# Decoupling the two spins with squares of Cholesky vectors: one C–H σ bond and one C–Se π bond of selenoformaldehyde

Selenoformaldehyde (CH₂Se, SMILES C=[Se]). Bond lengths in Å: C–Se 1.74; C–H4 1.08. We keep 4 electrons in 4 localized RHF/def2-SVP orbitals, and freeze the other 38. Filled in the mean field: 1 = σ(C–H4), 2 = π(C–Se). Empty: 3 = π*(C–Se), 4 = σ*(C–H4). The exchange integrals (pq|pq) listed below are rounded up, to keep the repulsion positive.

H = Σ h_pq E_pq + ½ Σ (pq|rs) (E_pq E_rs − δ_qr E_ps), where E_pq = a†_p↑ a_q↑ + a†_p↓ a_q↓. It is defined by these rounded integrals, in units of 5 millihartree, with h_pq = h_qp and (pq|rs) = (qp|rs) = (rs|pq). Any others are zero.
h11 = −416, h22 = −280, h33 = −267, h44 = −233, h14 = −23, h23 = −50
(11|11) = 142, (11|22) = 65, (11|33) = 80, (11|44) = 128, (22|22) = 76, (22|33) = 76, (22|44) = 64, (33|33) = 86, (33|44) = 78, (44|44) = 127
(12|12) = 3, (13|13) = 6, (14|14) = 31, (23|23) = 24, (24|24) = 2, (34|34) = 4
(11|14) = 2, (11|23) = 26, (22|14) = 11, (22|23) = 3, (33|14) = 17, (33|23) = 13, (44|14) = −1, (44|23) = 24
(12|13) = 4, (12|24) = 2, (12|34) = 3, (13|24) = 3, (13|34) = 4, (14|23) = 8, (24|34) = 2

Proved bounds are rounded outwards, and the gaps between them come from the printed numbers. Means, estimates and other approximate numbers below are rounded one at a time, so a list of them can miss its exact total in the last digit, and one that shows as zero may just be small. The bounds and gains that are used to compare choices come from unrounded coefficients, so a proof with rounded ones can differ from them. Choices that are combined are tuned again together, so their gains do not simply add.

The aim is to bound the lowest energy E of 4 electrons from below. Every level has a state with two electrons of each spin. One spin then has 6 states, against 36 for both together. So the plan is to pay for the repulsion between opposite spins with squares, and to solve what is left for each spin exactly.

## A trial state

H is small enough to diagonalize numerically, so we use the ground state and its energy to choose a short trial state, allowing up to seven configurations and 26 determinants in all. For an upper bound, mix these configurations, where |2↑↓0⟩ means a†_1↑ a†_1↓ a†_2↑ a†_3↓ acting on the vacuum, and so on:
φ1 = |2200⟩
φ2 = |2020⟩
φ3 = |0202⟩
φ4 = |↑↓↑↓⟩ − |↑↓↓↑⟩ − |↓↑↑↓⟩ + |↓↑↓↑⟩
φ5 = |0022⟩
φ6 = |2↑↓0⟩ − |2↓↑0⟩
φ7 = |0220⟩
The determinant |2200⟩ has the energy −2·416 − 2·280 + 142 + 76 + 4·65 − 2·3 = −920. By the Slater–Condon rules, the lower triangle of ⟨φi|H + 920|φj⟩ is
φ1: 0
φ2: 24, 90
φ3: 31, 0, 349
φ4: −22, −4, −4, 762
φ5: 0, 31, 24, −22, 437
φ6: 2, 22, 0, −14, 0, 128
φ7: 6, 3, 4, 6, 2, −8, 244
Take ψ = 100 φ1 − 25 φ2 − 9 φ3 + 3 φ4 + 2 φ5 + 3 φ6 − 2 φ7. Then ⟨ψ|H + 920|ψ⟩ = −101459 and ⟨ψ|ψ⟩ = 10768, so E ≤ −920 − 101459/10768 ≤ −929.42.

## The repulsion between the spins

For one spin, let δn1 be the occupation of orbital 1 less its value in φ1, let T12 = a†_1 a_2 + a†_2 a_1, and so on, and let X_pq be δn_p for p = q and T_pq for p < q. Then
H = −348 + H↑ + H↓ + C, with C = Σ (pq|rs) X_pq↑ X_rs↓.
Here H↑ has all the terms that act only on up electrons, along with the mean field of the down electrons in φ1, and likewise H↓. Eliminate δn4, since the δn add up to zero, and factorize C by Cholesky's method, each time taking the largest remaining diagonal element among the T that excite φ1. With the vectors rounded, and their weights lowered to keep the rest positive,
C = 30.8 L1↑ L1↓ + 21.8 L2↑ L2↓ + 5.9 L3↑ L3↓ + 0.5 L4↑ L4↓ + C′
L1 = T14 + 0.1 δn1 + 0.39 δn2 + 0.58 δn3 + 0.26 T23
L2 = T23 + 0.05 δn1 − 1.1 δn2 − 0.71 δn3
L3 = T13 + 0.67 T12 + 0.5 T24 + 0.67 T34
L4 = T24 + 0.04 T12 + 0.1 T13 + 0.04 T34
Exact elimination shows that the matrix of C′ is positive too, so C′ is a sum of more such terms.

## The plain squares

The square (L↑ + L↓)² shows that L↑ L↓ ≥ −½ L↑² − ½ L↓². Using this for every term cancels the repulsion within each spin too, and leaves each spin the one-electron operator
F = −317.5 − 93 δn1 − 50.5 δn2 − 15 δn3 + 69 δn4 − 0.5 T14 − 3 T23
Its lowest eigenvalue, rounded down and checked in exact arithmetic, gives Onsager's bound, E ≥ −348 − 2·317.76 = −983.52, which is about 54.10 below the upper bound. In φ1, each T_ia from a filled to an empty orbital has ⟨T_ia²⟩ = 1, so these squares have the mean Σ (ia|ia) = 6 + 31 + 24 + 2 = 63.

## Squares that nearly vanish

Let A be the anti-Hermitian partner of L, with a†_i a_a − a†_a a_i in place of each such T_ia, and no other terms. Then L + A annihilates φ1. For any w > 0 and any y,
w |L↑ + y A↑ + L↓/4w|² = ½ L↑ L↓ + w |L↑ + y A↑|² + L↓²/16w,
where |B|² = B†B, and the same square with the spins exchanged pays for the other half. The plain square has w = ¼ and y = 0. With y near 1, a larger w lowers φ1 less, but lowers the state that L excites more. Suppose that L has the weight K, and that the state excited by its first T lies Δ above φ1 in F. If nothing else mattered, the best values would be w = √(Δ² + K²)/4K and y = Δ/√(Δ² + K²), and would raise the bound by K + Δ − √(Δ² + K²).

That estimate takes each vector alone, and ignores all other states and terms. The last column is what each really adds to those above it, with every w and y tuned (computed, not proved).

| vector | K | Δ | estimated w | estimated gain | computed gain |
| --- | --- | --- | --- | --- | --- |
| L1 | 30.8 | 162 | 1.3 | 27.90 | 27.38 |
| L2 | 21.8 | 35.5 | 0.5 | 15.64 | 13.12 |
| L3 | 5.9 | 78 | 3.3 | 5.68 | 3.78 |
| L4 | 0.5 | 119.5 | 59.8 | 0.50 | 0.41 |

Treat L1, L2, L3 and L4, and keep the plain squares for the rest. Each spin is then left with the matrix F − Σ K (w |L + y A|² + L²/16w − ½ L²). Rounding can spoil the best w and y, so for a proof we tune them three times, with different safety margins, and keep the best rounded set.
Tuning gives (w, y) = (0.68, 0.93) for L1, (w, y) = (0.33, 0.75) for L2, (w, y) = (0.67, 0.92) for L3 and (w, y) = (9.3, 1.02) for L4. With one spin's occupations written in a row, the diagonal elements of its matrix are then about
1100: −294.7, 1010: −291.0, 0110: −254.6, 1001: −220.6, 0101: −215.3, 0011: −239.4
Its lowest eigenvector has a weight of about 0.80 on the mean field, and its lowest eigenvalue is at least −295.42. So E ≥ −348 − 2·295.42 = −938.84.

The lower bound is at most 9.42 below the upper bound. Evaluating each nonnegative part in ψ shows where that slack lies.

| part | slack |
| --- | --- |
| the squares for L1 | 1.90 |
| the squares for L2 | 1.94 |
| the squares for L3 | 1.18 |
| the squares for L4 | 0.06 |
| the plain squares for the rest of C | 1.36 |
| each spin's matrix, above its lowest eigenvalue | 2.98 |

## Recentring

Each spin can now move away from the mean field without paying for the repulsion between the two spins' displacements. To make it pay, measure each X from a new centre x. Then
C = Σ (pq|rs) [(X↑ − x)_pq (X↓ − x)_rs + x_pq (X↑ + X↓ − x)_rs].
Treat the first term as before, with the same A, and give each spin its own linear term and half of the constant. The best centres are the means of the X in the lowest state, or mixture of states, that results.

In the present eigenvector, the largest means are about −0.20 for δn2, 0.20 for δn3 and 0.79 for T23. A numerical search leads to the centres −0.01 for δn1, −0.14 for δn2, 0.14 for δn3, 0.01 for δn4, −0.01 for T14 and −0.03 for T23.
Tuning gives (w, y) = (0.74, 0.92) for L1, (w, y) = (0.35, 0.75) for L2, (w, y) = (0.83, 1.01) for L3 and (w, y) = (3.4, 1.02) for L4. With one spin's occupations written in a row, the diagonal elements of its matrix are then about
1100: −294.2, 1010: −291.2, 0110: −261.5, 1001: −208.2, 0101: −221.6, 0011: −238.8
Its lowest eigenvector has a weight of about 1.00 on the mean field, and its lowest eigenvalue is at least −294.3. So E ≥ −348 − 2·294.3 = −936.6.

The lower bound is at most 7.18 below the upper bound. Evaluating each nonnegative part in ψ shows where that slack lies.

| part | slack |
| --- | --- |
| the squares for L1 | 1.70 |
| the squares for L2 | 1.57 |
| the squares for L3 | 0.99 |
| the squares for L4 | 0.03 |
| the plain squares for the rest of C | 1.39 |
| each spin's matrix, above its lowest eigenvalue | 1.50 |

## Result

So −936.60 ≤ E ≤ −929.42 is proved for this Hamiltonian. The window is 7.18 wide (about 36 millihartree), against the 9.42 by which the upper bound lies below the mean-field determinant. Diagonalizing in floating point gives E ≈ −929.50, which isn't part of the proof.

# The same method for one C–H σ bond and one C–Se π bond of selenoformaldehyde with its C–H4 bond stretched to 1.45 Å

Selenoformaldehyde (CH₂Se, SMILES C=[Se]), with its C–H4 bond stretched from 1.08 to 1.45 Å. Bond lengths in Å: C–Se 1.74. We keep 4 electrons in 4 localized RHF/def2-SVP orbitals, and freeze the other 38. Filled in the mean field: 1 = σ(C–H4), 2 = π(C–Se). Empty: 3 = π*(C–Se), 4 = σ*(C–H4). The exchange integrals (pq|pq) listed below are rounded up, to keep the repulsion positive.

H = Σ h_pq E_pq + ½ Σ (pq|rs) (E_pq E_rs − δ_qr E_ps), where E_pq = a†_p↑ a_q↑ + a†_p↓ a_q↓. It is defined by these rounded integrals, in millihartree, with h_pq = h_qp and (pq|rs) = (qp|rs) = (rs|pq). Any others are zero.
h11 = −1752, h22 = −1356, h33 = −1268, h44 = −1247, h14 = −135, h23 = −213
(11|11) = 586, (11|22) = 298, (11|33) = 361, (11|44) = 556, (22|22) = 379, (22|33) = 381, (22|44) = 300, (33|33) = 433, (33|44) = 365, (44|44) = 571
(12|12) = 11, (13|13) = 22, (14|14) = 157, (23|23) = 116, (24|24) = 8, (34|34) = 18
(11|14) = 10, (11|23) = 108, (22|14) = 66, (22|23) = 12, (33|14) = 98, (33|23) = 68, (44|14) = −4, (44|23) = 108
(12|13) = 14, (12|24) = 8, (12|34) = 12, (13|24) = 11, (13|34) = 18, (14|23) = 44, (24|34) = 11

The aim is to bound the lowest energy E of 4 electrons from below. Every level has a state with two electrons of each spin. One spin then has 6 states, against 36 for both together.

## A trial state

H is small enough to diagonalize numerically, so we use the ground state and its energy to choose a short trial state, allowing up to seven configurations and 26 determinants in all. For an upper bound, mix these configurations, where |2↑↓0⟩ means a†_1↑ a†_1↓ a†_2↑ a†_3↓ acting on the vacuum, and so on:
φ1 = |2200⟩
φ2 = |2020⟩
φ3 = |0202⟩
φ4 = |↑↓↑↓⟩ − |↑↓↓↑⟩ − |↓↑↑↓⟩ + |↓↑↓↑⟩
φ5 = |0022⟩
φ6 = |2↑↓0⟩ − |2↓↑0⟩
φ7 = |0220⟩
The determinant |2200⟩ has the energy −2·1752 − 2·1356 + 586 + 379 + 4·298 − 2·11 = −4081. By the Slater–Condon rules, the lower triangle of ⟨φi|H + 4081|φj⟩ is
φ1: 0
φ2: 116, 460
φ3: 157, 0, 1009
φ4: −110, −40, −40, 2386
φ5: 0, 157, 116, −110, 1479
φ6: 2, 114, 0, −82, 0, 642
φ7: 22, 11, 18, 26, 8, −28, 937
Take ψ = 50 φ1 − 12 φ2 − 7 φ3 + 2 φ4 + 2 φ5 + 2 φ6 − φ7. Then ⟨ψ|H + 4081|ψ⟩ = −152514 and ⟨ψ|ψ⟩ = 2722, so E ≤ −4081 − 152514/2722 ≤ −4137.0.

## The repulsion between the spins

For one spin, let δn1 be the occupation of orbital 1 less its value in φ1, let T12 = a†_1 a_2 + a†_2 a_1, and so on, and let X_pq be δn_p for p = q and T_pq for p < q. Then
H = −1561 + H↑ + H↓ + C, with C = Σ (pq|rs) X_pq↑ X_rs↓.
Eliminate δn4, since the δn add up to zero, and factorize C by Cholesky's method, each time taking the largest remaining diagonal element among the T that excite φ1. With the vectors rounded, and their weights lowered to keep the rest positive,
C = 156 L1↑ L1↓ + 103 L2↑ L2↓ + 21 L3↑ L3↓ + 2 L4↑ L4↓ + C′
L1 = T14 + 0.09 δn1 + 0.45 δn2 + 0.65 δn3 + 0.28 T23
L2 = T23 − 0.04 δn1 − 1.11 δn2 − 0.66 δn3
L3 = T13 + 0.64 T12 + 0.5 T24 + 0.82 T34
L4 = T24 + 0.47 T12 + 0.18 T13 + 0.87 T34
Exact elimination shows that the matrix of C′ is positive too, so C′ is a sum of more such terms.

## The plain squares

The square (L↑ + L↓)² shows that L↑ L↓ ≥ −½ L↑² − ½ L↓². Using this for every term cancels the repulsion within each spin too, and leaves each spin the one-electron operator
F = −1411.5 − 372 δn1 − 259 δn2 − 78.5 δn3 + 88 δn4 + T14 − 25.5 T23
Its lowest eigenvalue, rounded down and checked in exact arithmetic, gives Onsager's bound, E ≥ −1561 − 2·1415.1 = −4391.2, which is about 254.2 below the upper bound. In φ1, each T_ia from a filled to an empty orbital has ⟨T_ia²⟩ = 1, so these squares have the mean Σ (ia|ia) = 22 + 157 + 116 + 8 = 303.

## Squares that nearly vanish

The last column is what each really adds to those above it, with every w and y tuned (computed, not proved).

| vector | K | Δ | estimated w | estimated gain | computed gain |
| --- | --- | --- | --- | --- | --- |
| L1 | 156 | 460 | 0.8 | 130.3 | 127.3 |
| L2 | 103 | 180.5 | 0.5 | 75.7 | 58.5 |
| L3 | 21 | 293.5 | 3.5 | 20.2 | 15.7 |
| L4 | 2 | 347 | 43.4 | 2.0 | 2.9 |

Treat L1, L2, L3 and L4, and keep the plain squares for the rest.
Tuning gives (w, y) = (0.55, 0.87) for L1, (w, y) = (0.33, 0.78) for L2, (w, y) = (0.67, 1.03) for L3 and (w, y) = (4.8, 1.38) for L4. With one spin's occupations written in a row, the diagonal elements of its matrix are then about
1100: −1307, 1010: −1283, 0110: −1191, 1001: −1144, 0101: −1171, 0011: −1223
Its lowest eigenvector has a weight of about 0.80 on the mean field, and its lowest eigenvalue is at least −1312.9. So E ≥ −1561 − 2·1312.9 = −4186.8.

The lower bound is at most 49.8 below the upper bound.

| part | slack |
| --- | --- |
| the squares for L1 | 7.3 |
| the squares for L2 | 10.4 |
| the squares for L3 | 4.0 |
| the squares for L4 | 3.7 |
| the plain squares for the rest of C | 7.6 |
| each spin's matrix, above its lowest eigenvalue | 16.8 |

## Recentring

Each spin can now move away from the mean field without paying for the repulsion between the two spins' displacements. To make it pay, measure each X from a new centre x.

In the present eigenvector, the largest means are about −0.19 for δn2, 0.19 for δn3 and 0.76 for T23. A numerical search leads to the centres −0.02 for δn1, −0.12 for δn2, 0.12 for δn3, 0.02 for δn4, −0.03 for T14 and 0.01 for T23.
Tuning gives (w, y) = (0.61, 0.85) for L1, (w, y) = (0.39, 0.75) for L2, (w, y) = (1.22, 1.13) for L3 and (w, y) = (0.88, 0.98) for L4. With one spin's occupations written in a row, the diagonal elements of its matrix are then about
1100: −1303, 1010: −1290, 0110: −1261, 1001: −1098, 0101: −1194, 0011: −1271
Its lowest eigenvector has a weight of about 0.00 on the mean field, and its lowest eigenvalue is at least −1304.1. So E ≥ −1561 − 2·1304.1 = −4169.2.

The lower bound is at most 32.2 below the upper bound.

| part | slack |
| --- | --- |
| the squares for L1 | 6.8 |
| the squares for L2 | 6.4 |
| the squares for L3 | 4.8 |
| the squares for L4 | 0.5 |
| the plain squares for the rest of C | 7.6 |
| each spin's matrix, above its lowest eigenvalue | 6.2 |
| rounding of the total and of the rows above | −0.1 |

## Result

So −4169.2 ≤ E ≤ −4137.0 is proved for this Hamiltonian. The window is 32.2 millihartree wide, against the 56 by which the upper bound lies below the mean-field determinant. Diagonalizing in floating point gives E ≈ −4137.8, which isn't part of the proof.

# The same method for one C–H σ bond and one C–Se π bond of selenoformaldehyde with its C–H4 bond stretched to 2.05 Å

Selenoformaldehyde (CH₂Se, SMILES C=[Se]), with its C–H4 bond stretched from 1.08 to 2.05 Å. Bond lengths in Å: C–Se 1.74. We keep 4 electrons in 4 localized RHF/def2-SVP orbitals, and freeze the other 38. Filled in the mean field: 1 = σ(C–H4), 2 = π(C–Se). Empty: 3 = π*(C–Se), 4 = σ*(C–H4). The exchange integrals (pq|pq) listed below are rounded up, to keep the repulsion positive.

H = Σ h_pq E_pq + ½ Σ (pq|rs) (E_pq E_rs − δ_qr E_ps), where E_pq = a†_p↑ a_q↑ + a†_p↓ a_q↓. It is defined by these rounded integrals, in units of 5 millihartree, with h_pq = h_qp and (pq|rs) = (qp|rs) = (rs|pq). Any others are zero.
h11 = −281, h22 = −261, h33 = −240, h44 = −240, h14 = −30, h23 = −33
(11|11) = 90, (11|22) = 53, (11|33) = 64, (11|44) = 90, (22|22) = 76, (22|33) = 76, (22|44) = 56, (33|33) = 88, (33|44) = 68, (44|44) = 95
(12|12) = 2, (13|13) = 3, (14|14) = 32, (23|23) = 23, (24|24) = 2, (34|34) = 4
(11|23) = 17, (22|14) = 15, (22|23) = 2, (33|14) = 22, (33|23) = 15, (44|14) = 1, (44|23) = 17
(12|13) = 2, (12|24) = 1, (12|34) = 2, (13|24) = 2, (13|34) = 3, (14|23) = 9, (24|34) = 2

The aim is to bound the lowest energy E of 4 electrons from below. Every level has a state with two electrons of each spin. One spin then has 6 states, against 36 for both together.

## A trial state

H is small enough to diagonalize numerically, so we use the ground state and its energy to choose a short trial state, allowing up to seven configurations and 26 determinants in all. For an upper bound, mix these configurations, where |2↑↓0⟩ means a†_1↑ a†_1↓ a†_2↑ a†_3↓ acting on the vacuum, and so on:
φ1 = |2200⟩
φ2 = |0202⟩
φ3 = |2020⟩
φ4 = |0022⟩
φ5 = |↑↓↑↓⟩ − |↑↓↓↑⟩ − |↓↑↑↓⟩ + |↓↑↓↑⟩
φ6 = |2↑↓0⟩ − |2↓↑0⟩
The determinant |2200⟩ has the energy −2·281 − 2·261 + 90 + 76 + 4·53 − 2·2 = −710. By the Slater–Condon rules, the lower triangle of ⟨φi|H + 710|φj⟩ is
φ1: 0
φ2: 32, 99
φ3: 23, 0, 96
φ4: 0, 23, 32, 197
φ5: −22, −10, −10, −22, 284
φ6: 2, 0, 28, 0, −16, 130
Take ψ = 100 φ1 − 29 φ2 − 23 φ3 + 7 φ4 + 5 φ5 + 3 φ6. Then ⟨ψ|H + 710|ψ⟩ = −180560 and ⟨ψ|ψ⟩ = 11537, so E ≤ −710 − 180560/11537 ≤ −725.65.

## The repulsion between the spins

For one spin, let δn1 be the occupation of orbital 1 less its value in φ1, let T12 = a†_1 a_2 + a†_2 a_1, and so on, and let X_pq be δn_p for p = q and T_pq for p < q. Then
H = −272 + H↑ + H↓ + C, with C = Σ (pq|rs) X_pq↑ X_rs↓.
Eliminate δn4, since the δn add up to zero, and factorize C by Cholesky's method, each time taking the largest remaining diagonal element among the T that excite φ1. With the vectors rounded, and their weights lowered to keep the rest positive,
C = 31.8 L1↑ L1↓ + 20.3 L2↑ L2↓ + 2.9 L3↑ L3↓ + 0.6 L4↑ L4↓ + C′
L1 = T14 − 0.03 δn1 + 0.44 δn2 + 0.66 δn3 + 0.28 T23
L2 = T23 + 0.01 δn1 − 0.92 δn2 − 0.38 δn3
L3 = T13 + 0.67 T12 + 0.67 T24 + T34
L4 = T24 − 0.43 T12 + 0.08 T13 + 0.08 T34
Exact elimination shows that the matrix of C′ is positive too, so C′ is a sum of more such terms.

## The plain squares

The square (L↑ + L↓)² shows that L↑ L↓ ≥ −½ L↑² − ½ L↓². Using this for every term cancels the repulsion within each spin too, and leaves each spin the one-electron operator
F = −249 − 58.5 δn1 − 54.5 δn2 − 19 δn3 − 14.5 δn4 − 2.5 T14 − 5.5 T23
Its lowest eigenvalue, rounded down and checked in exact arithmetic, gives Onsager's bound, E ≥ −272 − 2·249.98 = −771.96, which is about 46.31 below the upper bound. In φ1, each T_ia from a filled to an empty orbital has ⟨T_ia²⟩ = 1, so these squares have the mean Σ (ia|ia) = 3 + 32 + 23 + 2 = 60.

## Squares that nearly vanish

The last column is what each really adds to those above it, with every w and y tuned (computed, not proved).

| vector | K | Δ | estimated w | estimated gain | computed gain |
| --- | --- | --- | --- | --- | --- |
| L1 | 31.8 | 44 | 0.4 | 21.51 | 19.89 |
| L2 | 20.3 | 35.5 | 0.5 | 14.91 | 12.72 |
| L3 | 2.9 | 39.5 | 3.4 | 2.79 | 3.52 |
| L4 | 0.6 | 40 | 16.7 | 0.60 | 0.50 |

Treat L1, L2, L3 and L4, and keep the plain squares for the rest.
Tuning gives (w, y) = (0.36, 0.74) for L1, (w, y) = (0.35, 0.84) for L2, (w, y) = (0.94, 1.08) for L3 and (w, y) = (0.93, 1.16) for L4. With one spin's occupations written in a row, the diagonal elements of its matrix are then about
1100: −230.3, 1010: −225.7, 0110: −222.0, 1001: −217.7, 0101: −224.4, 0011: −231.1
Its lowest eigenvector has a weight of about 0.25 on the mean field, and its lowest eigenvalue is at least −231.72. So E ≥ −272 − 2·231.72 = −735.44.

The lower bound is at most 9.79 below the upper bound.

| part | slack |
| --- | --- |
| the squares for L1 | 0.88 |
| the squares for L2 | 1.92 |
| the squares for L3 | 0.98 |
| the squares for L4 | 0.16 |
| the plain squares for the rest of C | 1.87 |
| each spin's matrix, above its lowest eigenvalue | 3.98 |

## Recentring

Each spin can now move away from the mean field without paying for the repulsion between the two spins' displacements. To make it pay, measure each X from a new centre x.

In the present eigenvector, the largest means are about −0.66 for δn1, 0.81 for T14 and 0.84 for T23. A numerical search leads to the centres −0.08 for δn1, −0.09 for δn2, 0.09 for δn3, 0.08 for δn4 and −0.01 for T23.
Tuning gives (w, y) = (0.41, 0.71) for L1, (w, y) = (0.42, 0.83) for L2, (w, y) = (0.63, 1.18) for L3 and (w, y) = (0.56, 0.93) for L4. With one spin's occupations written in a row, the diagonal elements of its matrix are then about
1100: −229.7, 1010: −226.6, 0110: −217.7, 1001: −212.7, 0101: −224.5, 0011: −229.6
Its lowest eigenvector has a weight of about 0.92 on the mean field, and its lowest eigenvalue is at least −229.69. So E ≥ −272 − 2·229.69 = −731.38.

The lower bound is at most 5.73 below the upper bound.

| part | slack |
| --- | --- |
| the squares for L1 | 0.69 |
| the squares for L2 | 1.17 |
| the squares for L3 | 1.06 |
| the squares for L4 | 0.15 |
| the plain squares for the rest of C | 1.77 |
| each spin's matrix, above its lowest eigenvalue | 0.88 |
| rounding of the total and of the rows above | 0.01 |

## Result

So −731.38 ≤ E ≤ −725.65 is proved for this Hamiltonian. The window is 5.73 wide (about 29 millihartree), against the 15.65 by which the upper bound lies below the mean-field determinant. Diagonalizing in floating point gives E ≈ −725.75, which isn't part of the proof.